Which parts of the repulsion open the window

Example 1: the ethylenebromonium ion with its C2–H7 bond stretched to 1.20 Å, in the valence orbitals of 6-31G

The ethylenebromonium ion (C₂H₄Br⁺, SMILES C1C[Br+]1, with its heavy atoms numbered from the left), with its C2–H7 bond stretched from 1.09 to 1.20 Å. Its nuclei are fixed at these points, in Å:
C1 −0.006 −0.739 −1.239
C2 0.021 0.726 −1.245
Br −0.001 0.001 0.593
H4 0.904 −1.296 −1.45
H5 −0.935 −1.262 −1.458
H6 0.951 1.247 −1.46
H7 −0.981 1.339 −1.492
We keep 18 electrons in 16 localized RHF/6-31G valence orbitals, freeze 32 core electrons and leave out everything beyond the span of the intrinsic atomic orbitals (built on a minimal ANO-RCC basis). Filled in Hartree–Fock: 1 = σ(C1–C2), 2 = σ(C1–C2–Br), 3 = σ(C1–H4), 4 = σ(C1–H5), 5 = σ(C2–H6), 6 = σ(C2–H7), 7 = s(Br), 8 = p(Br), 9 = p′(Br). Empty: 10 = σ*(C1–C2), 11 = σ*(C1–Br), 12 = σ*(C1–H4), 13 = σ*(C1–H5), 14 = σ*(C2–Br), 15 = σ*(C2–H6), 16 = σ*(C2–H7).

H is the Hamiltonian in these orbitals, defined by its integrals rounded to doubles, and E₀ is its lowest singlet energy, in this finite basis and not the continuum. Energies are in millihartree, measured from the Hartree–Fock energy, rounded to −2649.72816 hartree. Hartree–Fock means the solution that our iterations reach, which need not be the lowest. Bounds are proved, rounding errors included, and other numbers are only computed. The bounds are rounded outwards, and the windows between them come from the printed numbers. A solve can stop short of its optimum, usually by under 0.1 millihartree, so two solves of the same program can differ slightly.

A lower bound L comes from a semidefinite program that writes H − L as a sum of squares, plus terms that vanish at this electron number and spin. The P, Q and G conditions supply the squares O†O in which O is a sum of terms a_p a_q (P), of terms a†_p a†_q (Q), or of terms a†_p a_q and a constant (G). The T2′ condition supplies (C + u)†(C + u) + (C + v)(C + v)†, whose three-body parts cancel. Here C is a sum of cubic terms a†_p a_q a_r, and u and v are sums of single annihilators. The T1 condition supplies C†C + CC† with C a sum of terms a_p a_q a_r. For a singlet, T1 and T2′ each split by the spin of C, into a doublet and a quartet part. The quartet part of T2′ has no u or v, so it is plain T2. The dual program minimizes the energy over one- and two-electron density matrices that give the vanishing terms a zero mean and no allowed square a negative one. No real state need have these relaxed density matrices. A square's mean is a quadratic form in its coefficients, so each condition says that this form's matrix has no negative eigenvalue. To write it, we normal-order the terms with respect to Hartree–Fock, and count distinct products of spin-orbital operators as orthonormal.

In the tables of lower bounds, each row adds its own conditions to P, Q and G. T2′ there means its doublet part. Some rows restrict the index triples pqr of C, but not u and v. Occupied means filled in Hartree–Fock. Before the bound comes the lowest eigenvalue of the added matrix at the relaxed density matrices of P, Q and G (in the last row, of T1 and the T2 quartet at those of T2′), in thousandths. A negative eigenvalue is a violation, and any above −0.05 is shown as 0. Upper bounds come from selected-CI trial states of up to about a million determinants. For each state we try two or more choices of orbitals and starting point, suggested by a rough solve with the whole T2′ doublet, and keep the most promising. The number in brackets after each upper bound is the state's second-order perturbation correction, which estimates how far the bound is from the truth, unless the search has missed a lower state. Where a second-order correction has too many terms to sum, we estimate it from a random sample of them.

Write H as its Hartree–Fock energy plus F + V, where F is the Fock operator and V the repulsion, both normal-ordered with respect to Hartree–Fock. Without V the lower bound would be exact: the orbital energies have a gap of 598, and for any chemical potential μ in that gap, F − μ(N̂ − N) is a sum of squares, where N̂ counts the electrons and N is their number. To see what makes it inexact we now alter H, and let E₀ be the lowest singlet energy of each altered Hamiltonian.

First we replace V by λV, to see how fast each window opens. Second order (MP2) gives E₀ ≈ −124.5 λ². From the second table on, the exponent is the power of λ that the window follows since the table before, wherever both windows exceed 0.02.

At λ = 0.4, second order gives −19.9, and E₀ ≤ −21.699 (0.00).
conditions | T2′ triples | lowest eigenvalue | E₀ ≥ | window
P, Q and G alone | 0 | – | −28.289 | 6.590
T2′ with at least one index occupied | 3753 | −4.0 | −21.741 | 0.042
T2′ in full | 4096 | −4.0 | −21.721 | 0.022
T2′, T1 and the T2 quartet | – | 0 | −21.721 | 0.022

At λ = 0.6, second order gives −44.8, and E₀ ≤ −51.403 (0.00).
conditions | T2′ triples | lowest eigenvalue | E₀ ≥ | window | exponent
P, Q and G alone | 0 | – | −67.439 | 16.036 | 2.2
T2′ with at least one index occupied | 3753 | −10.2 | −51.612 | 0.209 | 4.0
T2′ in full | 4096 | −10.2 | −51.521 | 0.118 | 4.1
T2′, T1 and the T2 quartet | – | 0 | −51.521 | 0.118 | 4.1

At λ = 0.75, second order gives −70.0, and E₀ ≤ −83.876 (−0.01).
conditions | T2′ triples | lowest eigenvalue | E₀ ≥ | window | exponent
P, Q and G alone | 0 | – | −110.648 | 26.772 | 2.3
T2′ with at least one index occupied | 3753 | −17.4 | −84.427 | 0.551 | 4.3
T2′ in full | 4096 | −17.5 | −84.205 | 0.329 | 4.6
T2′, T1 and the T2 quartet | – | 0 | −84.205 | 0.329 | 4.6

At λ = 1, second order gives −124.5, and E₀ ≤ −162.097 (−0.04).
conditions | T2′ triples | lowest eigenvalue | E₀ ≥ | window | exponent
P, Q and G alone | 0 | – | −216.086 | 53.989 | 2.4
T2′ with at least one index occupied | 3753 | −36.3 | −164.256 | 2.159 | 4.7
T2′ in full | 4096 | −36.5 | −163.488 | 1.391 | 5.0
T2′, T1 and the T2 quartet | – | 0 | −163.487 | 1.390 | 5.0

At λ = 1.2, second order gives −179.3, and E₀ ≤ −252.851 (−0.15).
conditions | T2′ triples | lowest eigenvalue | E₀ ≥ | window | exponent
P, Q and G alone | 0 | – | −340.464 | 87.613 | 2.7
T2′ with at least one index occupied | 3753 | −59.8 | −258.630 | 5.779 | 5.4
T2′ in full | 4096 | −60.7 | −256.764 | 3.913 | 5.7
T2′, T1 and the T2 quartet | – | 0 | −256.763 | 3.912 | 5.7

Now we go back to the true F and V, but keep only some classes of V's terms. The class (pq|rs) holds the terms that move one electron from q to p and another from s to r, and their adjoints, where f is a filled orbital and e an empty one.
- (fe|fe): double excitations.
- (fe|ef): exchange between a hole and a particle.
- (ff|ee): attraction between a hole and a particle.
- (ff|ff): scattering of two holes.
- (ee|ee): scattering of two particles.
- (ff|fe): a hole making a particle–hole pair.
- (ee|fe): a particle making a particle–hole pair.
We start from all of them. Each round tries removing each class but the double excitations, and keeps the removal that leaves the narrowest T2′ window. We never keep the attraction without both kinds of scattering, which balance it. Before each result we give the first-order change in energy, from the previous trial state. The count of electrons is for the new trial state.

Round 1.
removed | first-order change | electrons in empty orbitals | E₀ ≤ | with P, Q and G, ≥ | window | lowest T2′ eigenvalue | with T2′, ≥ | window
(fe|ef) | −54.1 | 0.563 | −260.02 (−0.25) | −386.53 | 126.51 | −102.8 | −263.96 | 3.94
(ff|ee) | 236.3 | 0.037 | −69.85 (0.00) | −72.47 | 2.62 | −1.1 | −70.26 | 0.41
(ff|ff) and (ff|ee) | 173.9 | 0.051 | −81.45 (0.00) | −88.87 | 7.42 | −2.3 | −81.90 | 0.45
(ee|ee) and (ff|ee) | 173.0 | 0.051 | −81.31 (0.00) | −88.74 | 7.43 | −2.3 | −81.74 | 0.43
(ff|fe) | 2.0 | 0.245 | −169.72 (−0.07) | −288.27 | 118.55 | −85.9 | −174.55 | 4.83
(ee|fe) | 8.2 | 0.226 | −166.20 (−0.05) | −270.85 | 104.65 | −76.7 | −169.81 | 3.61
We remove (ff|ee).

Round 2.
removed | first-order change | electrons in empty orbitals | E₀ ≤ | with P, Q and G, ≥ | window | lowest T2′ eigenvalue | with T2′, ≥ | window
(fe|ef) | −11.0 | 0.054 | −83.89 (0.00) | −87.47 | 3.58 | −1.3 | −84.59 | 0.70
(ff|ff) | −9.8 | 0.051 | −81.45 (0.00) | −88.87 | 7.42 | −2.3 | −81.90 | 0.45
(ee|ee) | −9.7 | 0.051 | −81.31 (0.00) | −88.74 | 7.43 | −2.3 | −81.74 | 0.43
(ff|fe) | 0.2 | 0.038 | −70.56 (0.00) | −73.86 | 3.30 | −1.2 | −70.99 | 0.43
(ee|fe) | 0.9 | 0.037 | −70.20 (0.00) | −73.46 | 3.26 | −1.1 | −70.63 | 0.43
We remove (ee|ee).

Round 3.
removed | first-order change | electrons in empty orbitals | E₀ ≤ | with P, Q and G, ≥ | window | lowest T2′ eigenvalue | with T2′, ≥ | window
(fe|ef) | −14.5 | 0.078 | −100.44 (0.00) | −110.62 | 10.18 | −3.1 | −101.23 | 0.79
(ff|ff) | −13.6 | 0.076 | −98.30 (−0.01) | −125.90 | 27.60 | −11.7 | −98.57 | 0.27
(ff|fe) | 0.3 | 0.052 | −82.38 (0.00) | −91.58 | 9.20 | −2.6 | −82.85 | 0.47
(ee|fe) | 1.3 | 0.051 | −81.84 (0.00) | −90.58 | 8.74 | −2.5 | −82.27 | 0.43
We remove (ff|ff).

Last, we sort V's terms by how local they are. Put each empty orbital with the filled orbital that it has the largest exchange integral with. That gives the domains {1, 10}, {2, 11, 14}, {3, 12}, {4, 13}, {5, 15}, {6, 16}, {7}, {8} and {9}, each with one pair of electrons. We keep all of F. The only terms that the last row lacks are those that transfer two electrons between domains.
terms kept | first-order change | electrons in empty orbitals | E₀ ≤ | with P, Q and G, ≥ | window | lowest T2′ eigenvalue | with T2′, ≥ | window
all four indices in one domain | – | 0.107 | −83.65 (0.00) | −84.08 | 0.43 | −7.3 | −83.66 | 0.01
also those that leave each electron in its own domain | −0.5 | 0.133 | −114.15 (0.00) | −119.31 | 5.16 | −17.6 | −114.32 | 0.17
also those that swap electrons between two domains | 7.4 | 0.141 | −113.07 (0.00) | −126.72 | 13.65 | −13.8 | −113.30 | 0.23
also those that transfer one electron in all | −2.9 | 0.187 | −142.74 (−0.01) | −180.86 | 38.12 | −38.8 | −143.72 | 0.98

Example 2: dibromomethane with its C–H5 bond stretched to 1.50 Å, in the valence orbitals of 6-31G

The definitions and methods carry over from above, with every symbol now referring to this example.

Dibromomethane (CH₂Br₂, SMILES BrCBr, with its heavy atoms numbered from the left), with its C–H5 bond stretched from 1.09 to 1.50 Å. Its nuclei are fixed at these points, in Å:
Br1 0 −0.129 −1.611
C −0.034 0.95 0
Br3 0 −0.129 1.611
H4 −0.953 1.532 0
H5 1.182 1.829 0
We keep 20 electrons in 14 localized RHF/6-31G valence orbitals, freeze 58 core electrons and leave out everything beyond the span of the intrinsic atomic orbitals (built on a minimal ANO-RCC basis). Filled in Hartree–Fock: 1 = s(Br1), 2 = p(Br1), 3 = p′(Br1), 4 = σ(Br1–C), 5 = σ(C–Br3), 6 = σ(C–H4), 7 = σ(C–H5), 8 = s(Br3), 9 = p(Br3), 10 = p′(Br3). Empty: 11 = σ*(Br1–C), 12 = σ*(C–Br3), 13 = σ*(C–H4), 14 = σ*(C–H5).

Energies are in millihartree, measured from the Hartree–Fock energy, rounded to −5183.03016 hartree.

In the tables of lower bounds, each row adds its own conditions to P, Q and G. Before the bound comes the lowest eigenvalue of the added matrix at the relaxed density matrices of P, Q and G, in thousandths.

Write H as its Hartree–Fock energy plus F + V, where F is the Fock operator and V the repulsion, both normal-ordered with respect to Hartree–Fock. Without V the lower bound would be exact: the orbital energies have a gap of 548, and for any chemical potential μ in that gap, F − μ(N̂ − N) is a sum of squares, where N̂ counts the electrons and N is their number.

First we replace V by λV, to see how fast each window opens. Second order (MP2) gives E₀ ≈ −84.2 λ².

At λ = 0.25, second order gives −5.3, and E₀ ≤ −5.533 (0.00).
conditions | T2′ triples | lowest eigenvalue | E₀ ≥ | window
P, Q and G alone | 0 | – | −6.481 | 0.948
T1 | – | −0.5 | −5.891 | 0.358
T2 quartet | – | −0.5 | −5.742 | 0.209
T2′ with at least two indices occupied | 2200 | −0.7 | −5.580 | 0.047
T2′ in full | 2744 | −1.1 | −5.536 | 0.003

At λ = 0.6, second order gives −30.3, and E₀ ≤ −34.771 (0.00).
conditions | T2′ triples | lowest eigenvalue | E₀ ≥ | window | exponent
P, Q and G alone | 0 | – | −41.331 | 6.560 | 2.2
T1 | – | −3.9 | −37.067 | 2.296 | 2.1
T2 quartet | – | −3.5 | −36.517 | 1.746 | 2.4
T2′ with at least two indices occupied | 2200 | −5.5 | −35.505 | 0.734 | 3.1
T2′ in full | 2744 | −8.1 | −34.816 | 0.045 | –

At λ = 0.8, second order gives −53.9, and E₀ ≤ −65.852 (0.00).
conditions | T2′ triples | lowest eigenvalue | E₀ ≥ | window | exponent
P, Q and G alone | 0 | – | −78.954 | 13.102 | 2.4
T1 | – | −8.0 | −70.541 | 4.689 | 2.5
T2 quartet | – | −7.2 | −69.994 | 4.142 | 3.0
T2′ with at least two indices occupied | 2200 | −11.0 | −68.079 | 2.227 | 3.9
T2′ in full | 2744 | −16.9 | −66.033 | 0.181 | 4.8

At λ = 1, second order gives −84.2, and E₀ ≤ −111.062 (0.00).
conditions | T2′ triples | lowest eigenvalue | E₀ ≥ | window | exponent
P, Q and G alone | 0 | – | −134.242 | 23.180 | 2.6
T1 | – | −14.8 | −120.004 | 8.942 | 2.9
T2 quartet | – | −13.1 | −120.002 | 8.940 | 3.4
T2′ with at least two indices occupied | 2200 | −19.4 | −116.800 | 5.738 | 4.2
T2′ in full | 2744 | −31.3 | −111.657 | 0.595 | 5.3

At λ = 1.3, second order gives −142.3, and E₀ ≤ −218.021 (0.00).
conditions | T2′ triples | lowest eigenvalue | E₀ ≥ | window | exponent
P, Q and G alone | 0 | – | −266.081 | 48.060 | 2.8
T1 | – | −33.4 | −240.295 | 22.274 | 3.5
T2 quartet | – | −28.7 | −243.512 | 25.491 | 4.0
T2′ with at least two indices occupied | 2200 | −38.9 | −237.596 | 19.575 | 4.7
T2′ in full | 2744 | −68.3 | −220.891 | 2.870 | 6.0

Now we go back to the true F and V, but keep only some classes of V's terms.
We start from all of them.

Round 1.
removed | first-order change | electrons in empty orbitals | E₀ ≤ | with P, Q and G, ≥ | window | lowest T2′ eigenvalue | with T2′, ≥ | window
(fe|ef) | −43.1 | 0.600 | −205.65 (0.00) | −264.46 | 58.81 | −71.6 | −207.88 | 2.23
(ff|ee) | 192.1 | 0.026 | −44.06 (0.00) | −44.93 | 0.87 | −0.8 | −44.22 | 0.16
(ff|ff) and (ff|ee) | 141.5 | 0.037 | −51.95 (0.00) | −54.65 | 2.70 | −1.8 | −52.14 | 0.19
(ee|ee) and (ff|ee) | 141.0 | 0.036 | −51.62 (0.00) | −54.42 | 2.80 | −1.6 | −51.79 | 0.17
(ff|fe) | 0.8 | 0.222 | −119.20 (0.00) | −176.15 | 56.95 | −94.4 | −121.98 | 2.78
(ee|fe) | 4.0 | 0.211 | −117.25 (0.00) | −163.71 | 46.46 | −72.5 | −119.28 | 2.03
We remove (ff|ee).

Round 2.
removed | first-order change | electrons in empty orbitals | E₀ ≤ | with P, Q and G, ≥ | window | lowest T2′ eigenvalue | with T2′, ≥ | window
(fe|ef) | −7.9 | 0.040 | −54.67 (0.00) | −55.87 | 1.20 | −0.8 | −54.97 | 0.30
(ff|ff) | −6.6 | 0.037 | −51.95 (0.00) | −54.65 | 2.70 | −1.8 | −52.14 | 0.19
(ee|ee) | −6.3 | 0.036 | −51.62 (0.00) | −54.42 | 2.80 | −1.6 | −51.79 | 0.17
(ff|fe) | 0.0 | 0.027 | −44.80 (0.00) | −46.02 | 1.22 | −0.8 | −44.97 | 0.17
(ee|fe) | 0.4 | 0.027 | −44.58 (0.00) | −45.72 | 1.14 | −0.8 | −44.74 | 0.16
We remove (ee|fe).

Last, we sort V's terms by how local they are. Put each empty orbital with the filled orbital that it has the largest exchange integral with. That gives the domains {1}, {2}, {3}, {4, 11}, {5, 12}, {6, 13}, {7, 14}, {8}, {9} and {10}, each with one pair of electrons.
terms kept | first-order change | electrons in empty orbitals | E₀ ≤ | with P, Q and G, ≥ | window | lowest T2′ eigenvalue | with T2′, ≥ | window
all four indices in one domain | – | 0.135 | −72.50 (0.00) | −72.64 | 0.14 | −2.4 | −72.52 | 0.02
also those that leave each electron in its own domain | −0.5 | 0.144 | −91.20 (0.00) | −92.57 | 1.37 | −7.0 | −91.34 | 0.14
also those that swap electrons between two domains | 4.4 | 0.154 | −91.42 (0.00) | −97.35 | 5.93 | −8.9 | −91.63 | 0.21
also those that transfer one electron in all | −3.7 | 0.176 | −102.73 (0.00) | −112.88 | 10.15 | −13.6 | −103.07 | 0.34

Example 3: formamidine with its H4–N1–C–N3 dihedral at 120°, in the valence orbitals of 6-31G

The definitions and methods carry over from above, with every symbol now referring to this example.

Formamidine (CH₄N₂, SMILES NC=N, with its heavy atoms numbered from the left), turned about its N1–C bond so that the dihedral H4–N1–C–N3 is 120° (from 8°). Its nuclei are fixed at these points, in Å:
N1 0.301 −0.312 1.031
C 0.281 0.284 −0.194
N3 −0.588 0.181 −1.096
H4 1.066 −0.922 1.27
H5 −0.521 −0.354 1.605
H6 1.152 0.897 −0.402
H7 −1.382 −0.409 −0.853
We keep 18 electrons in 16 localized RHF/6-31G valence orbitals, freeze 6 core electrons and leave out everything beyond the span of the intrinsic atomic orbitals (built on a minimal ANO-RCC basis). They are 9 filled and 7 empty valence.

Energies are in millihartree, measured from the Hartree–Fock energy, rounded to −148.99476 hartree.

In the tables of lower bounds, each row adds its own conditions to P, Q and G. Before the bound comes the lowest eigenvalue of the added matrix at the relaxed density matrices of P, Q and G (in the last row, of T1 and the T2 quartet at those of T2′), in thousandths.

Write H as its Hartree–Fock energy plus F + V, where F is the Fock operator and V the repulsion, both normal-ordered with respect to Hartree–Fock. Without V the lower bound would be exact: the orbital energies have a gap of 624, and for any chemical potential μ in that gap, F − μ(N̂ − N) is a sum of squares, where N̂ counts the electrons and N is their number.

First we replace V by λV, to see how fast each window opens. Second order (MP2) gives E₀ ≈ −153.9 λ².

At λ = 0.3, second order gives −13.9, and E₀ ≤ −14.554 (0.00).
conditions | T2′ triples | lowest eigenvalue | E₀ ≥ | window
P, Q and G alone | 0 | – | −18.325 | 3.771
T1 | – | −0.6 | −16.274 | 1.720
T2′ with p empty and q and r occupied, or the reverse | 1008 | −1.1 | −15.024 | 0.470
T2′ in full | 4096 | −1.7 | −14.564 | 0.010
T2′, T1 and the T2 quartet | – | 0 | −14.564 | 0.010

At λ = 0.6, second order gives −55.4, and E₀ ≤ −61.881 (0.00).
conditions | T2′ triples | lowest eigenvalue | E₀ ≥ | window | exponent
P, Q and G alone | 0 | – | −78.662 | 16.781 | 2.2
T1 | – | −2.9 | −69.615 | 7.734 | 2.2
T2′ with p empty and q and r occupied, or the reverse | 1008 | −5.2 | −66.149 | 4.268 | 3.2
T2′ in full | 4096 | −8.1 | −62.022 | 0.141 | –
T2′, T1 and the T2 quartet | – | 0 | −62.022 | 0.141 | –

At λ = 0.75, second order gives −86.6, and E₀ ≤ −100.184 (−0.01).
conditions | T2′ triples | lowest eigenvalue | E₀ ≥ | window | exponent
P, Q and G alone | 0 | – | −128.221 | 28.037 | 2.3
T1 | – | −4.9 | −113.387 | 13.203 | 2.4
T2′ with p empty and q and r occupied, or the reverse | 1008 | −8.9 | −109.264 | 9.080 | 3.4
T2′ in full | 4096 | −14.0 | −100.568 | 0.384 | 4.5
T2′, T1 and the T2 quartet | – | 0 | −100.568 | 0.384 | 4.5

At λ = 1, second order gives −153.9, and E₀ ≤ −190.773 (−0.06).
conditions | T2′ triples | lowest eigenvalue | E₀ ≥ | window | exponent
P, Q and G alone | 0 | – | −247.753 | 56.980 | 2.5
T1 | – | −10.4 | −219.306 | 28.533 | 2.7
T2′ with p empty and q and r occupied, or the reverse | 1008 | −18.8 | −216.286 | 25.513 | 3.6
T2′ in full | 4096 | −30.1 | −192.306 | 1.533 | 4.8
T2′, T1 and the T2 quartet | – | 0 | −192.306 | 1.533 | 4.8

At λ = 1.4, second order gives −301.6, and E₀ ≤ −432.480 (−0.67).
conditions | T2′ triples | lowest eigenvalue | E₀ ≥ | window | exponent
P, Q and G alone | 0 | – | −581.315 | 148.835 | 2.9
T1 | – | −37.7 | −519.582 | 87.102 | 3.3
T2′ with p empty and q and r occupied, or the reverse | 1008 | −51.3 | −540.136 | 107.656 | 4.3
T2′ in full | 4096 | −92.9 | −443.352 | 10.872 | 5.8
T2′, T1 and the T2 quartet | – | −2.0 | −443.300 | 10.820 | 5.8

Now we go back to the true F and V, but keep only some classes of V's terms.
We start from the double excitations alone. Each round tries adding each other class, and keeps the addition that leaves the narrowest T2′ window.

Round 1.
added | first-order change | electrons in empty orbitals | E₀ ≤ | with P, Q and G, ≥ | window | lowest T2′ eigenvalue | with T2′, ≥ | window
nothing, so (fe|fe) alone | – | 0.125 | −152.61 (−0.01) | −193.67 | 41.06 | −16.6 | −152.64 | 0.03
(fe|ef) | 50.7 | 0.074 | −116.83 (0.00) | −144.61 | 27.78 | −10.4 | −116.94 | 0.11
(ff|ee), (ff|ff) and (ee|ee) | −73.1 | 0.535 | −304.13 (−0.13) | −423.45 | 119.32 | −84.7 | −306.65 | 2.52
(ff|ff) | 39.9 | 0.078 | −122.07 (0.00) | −134.12 | 12.05 | −3.3 | −122.75 | 0.68
(ee|ee) | 37.5 | 0.080 | −123.62 (0.00) | −135.76 | 12.14 | −3.3 | −124.38 | 0.76
(ff|fe) | 0.0 | 0.143 | −159.84 (−0.04) | −222.20 | 62.36 | −23.1 | −160.48 | 0.64
(ee|fe) | 0.0 | 0.139 | −158.15 (−0.04) | −218.13 | 59.98 | −23.8 | −158.69 | 0.54
We add (fe|ef).

Round 2.
added | first-order change | electrons in empty orbitals | E₀ ≤ | with P, Q and G, ≥ | window | lowest T2′ eigenvalue | with T2′, ≥ | window
(ff|ee), (ff|ff) and (ee|ee) | −42.2 | 0.202 | −187.02 (−0.02) | −241.36 | 54.34 | −28.5 | −188.33 | 1.31
(ff|ff) | 24.2 | 0.050 | −97.43 (0.00) | −106.13 | 8.70 | −2.3 | −97.77 | 0.34
(ee|ee) | 22.3 | 0.051 | −98.64 (0.00) | −107.49 | 8.85 | −2.3 | −99.00 | 0.36
(ff|fe) | 0.0 | 0.079 | −119.85 (−0.01) | −156.97 | 37.12 | −12.5 | −120.28 | 0.43
(ee|fe) | 0.0 | 0.078 | −119.21 (−0.01) | −155.33 | 36.12 | −12.5 | −119.62 | 0.41
We add (ff|ff).